The ground state's angular momentum in a quantum ring in a uniform field

The Hamiltonian H = (−i∇ − A)² − 16r² acts on the continuum ring 1/3 < r < 1, with ∂ψ/∂r = 0 at r = 1/3 and ψ = 0 at r = 1. The field is B = 6, in the hole too, plus a line of 0.5 flux quanta at the centre, so A_φ = 0.5/r + 3r. Which angular factor e^(imφ) has the lowest level E, and what is E?

Bounds are rounded outwards (lower ones down, upper ones up). Gaps come from the printed numbers.

The enclosed flux is Φ = 0.5 + 3r² quanta, and sector m has the potential (m − Φ)²/r² − 16r². Since 5/6 ≤ Φ ≤ 3.5, any m < 0 or m > 4 has a higher potential everywhere than the nearer of those two, and can't be lowest. Put r = 1/3 + (2/3)x and call the radial function f(x). For f > 0 obeying the boundary conditions, a sector's lowest level lies within the range of Hf/f (Barta). When its numerator and denominator are expanded in x^j(1 − x)^(n − j), with n the larger degree, Hf/f is a weighted mean of the ratios of their coefficients. Numerical solutions suggest separating the sectors at 4.7.

m = 1: Hf = [−(81 + 324x + 324x²)f″ − (162 + 324x)f′ − (55 + 656x + 1104x² + 896x³ + 448x⁴)f]/(36 + 144x + 144x²), with f′(0) = 0.
  f = (1 − x)(15 + 15x − 5x² − 4x³), f′ = −40x + 3x² + 16x³,
  Hf/f = (2415 + 11529x + 15671x² − 5764x³ − 12016x⁴ + 2176x⁵ + 5824x⁶ + 1792x⁷)/(540 + 2700x + 4140x² + 1296x³ − 1296x⁴ − 576x⁵).
The ratios are 2415/540 ≈ 4.47, 28434/6480 ≈ 4.39, 135560/31680 ≈ 4.28, 330051/81396 ≈ 4.05, 436743/118188 ≈ 3.70, 311904/96552 ≈ 3.23, 115506/40824 ≈ 2.83, 21627/6804 ≈ 3.18, all below 4.7.

m = 0: Hf = [−(81 + 324x + 324x²)f″ − (162 + 324x)f′ + (161 + 208x − 240x² − 896x³ − 448x⁴)f]/(36 + 144x + 144x²).
  f = (1 − x)(7 + 7x − 5x²), f′ = −24x + 15x²,
  Hf/f = (3071 + 13761x + 13551x² − 8992x³ − 8208x⁴ + 1344x⁵ + 2240x⁶)/(252 + 1260x + 1836x² + 288x³ − 720x⁴).
The ratios are 3071/252 ≈ 12.19, 32187/2772 ≈ 11.61, 128421/11916 ≈ 10.78, 244242/25272 ≈ 9.66, 229797/27540 ≈ 8.34, 99387/14580 ≈ 6.82, 16767/2916 ≈ 5.75, all above 4.7.

m = 2: Hf = [−(81 + 324x + 324x²)f″ − (162 + 324x)f′ + (377 − 1520x − 1968x² − 896x³ − 448x⁴)f]/(36 + 144x + 144x²).
  f = (1 − x)(8 + 8x + 15x² − 24x³ + 13x⁴ − 7x⁵ + 2x⁶), f′ = 14x − 117x² + 148x³ − 100x⁴ + 54x⁵ − 14x⁶,
  Hf/f = (1882 + 1872x + 38501x² − 15718x³ − 27727x⁴ + 51549x⁵ − 31158x⁶ + 9840x⁷ − 3488x⁸ + 1344x⁹ − 896x¹⁰)/(288 + 1440x + 2844x² + 2448x³ − 828x⁴ − 1836x⁵ + 936x⁶ − 720x⁷ + 288x⁸).
The ratios are 1882/288 ≈ 6.53, 20692/4320 ≈ 4.79, 140039/28764 ≈ 4.87, 585522/111600 ≈ 5.25, 1492743/277380 ≈ 5.38, 2421301/457884 ≈ 5.29, 2586714/506016 ≈ 5.11, 1835172/368568 ≈ 4.98, 838701/168804 ≈ 4.97, 224289/43740 ≈ 5.13, 26001/4860 ≈ 5.35, all above 4.7.

m = 3: Hf = [−(81 + 324x + 324x²)f″ − (162 + 324x)f′ + (1457 − 2384x − 2832x² − 896x³ − 448x⁴)f]/(36 + 144x + 144x²).
  f = (1 − x)(3 + 3x + 5x² − 5x³), f′ = 4x − 30x² + 20x³,
  Hf/f = (4047 − 189x + 11077x² − 4469x³ − 6272x⁴ + 8336x⁵ + 2240x⁶ + 2240x⁷)/(108 + 540x + 1044x² + 972x³ − 720x⁵).
The ratios are 4047/108 ≈ 37.47, 28140/1296 ≈ 21.71, 94930/6552 ≈ 14.49, 189726/18072 ≈ 10.50, 224487/28908 ≈ 7.77, 155628/25920 ≈ 6.00, 64800/11664 ≈ 5.56, 17010/1944 ≈ 8.75, all above 4.7.

m = 4: Hf = [−(81 + 324x + 324x²)f″ − (162 + 324x)f′ + (3185 − 3248x − 3696x² − 896x³ − 448x⁴)f]/(36 + 144x + 144x²).
  f = (1 − x)(1 + x + 5x² − 4x³), f′ = 8x − 27x² + 16x³,
  Hf/f = (2537 − 225x + 21617x² − 12836x³ − 6832x⁴ + 9856x⁵ + 1344x⁶ + 1792x⁷)/(36 + 180x + 468x² + 720x³ + 144x⁴ − 576x⁵).
The ratios are 2537/36 ≈ 70.47, 17534/432 ≈ 40.59, 73544/2304 ≈ 31.92, 180669/7020 ≈ 25.74, 242289/12564 ≈ 19.28, 178416/12312 ≈ 14.49, 73710/5832 ≈ 12.64, 17253/972 ≈ 17.75, all above 4.7.

So the ground state has m = 1. Polynomials fitted to flatten Hf/f about the numerical energies, checked exactly, for it and for m = 2, which lies about 1.30 higher:
degree | E ≥ | E ≤ | m = 2 level ≥ | ≤ | E's gap/splitting | seconds
3 | −0.3 | 6.2 | −5 | 19 | 5.0 | 0.004
4 | 3.72 | 4.18 | 4.4 | 9.7 | 0.35 | 0.01
6 | 3.884 | 3.950 | 4.77 | 5.70 | 0.051 | 0.02
8 | 3.9152 | 3.9176 | 5.16 | 5.28 | 0.0018 | 0.03
11 | 3.91627 | 3.91639 | 5.2145 | 5.2191 | 9.2e-5 | 0.03
15 | 3.9163266 | 3.9163277 | 5.216707 | 5.216756 | 8.5e-7 | 0.05

The candidate sectors' lowest levels are about 9.916 (m = 0), 3.916 (m = 1), 5.217 (m = 2), 12.268 (m = 3) and 22.841 (m = 4).

The lowest sector as B is scaled, with the flux line fixed:
factor | m | lower | upper
0.3 | 1 | 3.1936 | 3.1937
0.55 | 1 | 3.1107 | 3.1108
0.85 | 1 | 3.5149 | 3.5150
1 | 1 | 3.9163 | 3.9164
1.1 | 1 | 4.2553 | 4.2554
So E is lower at factor 0.55 than at 0.3, although the field is stronger.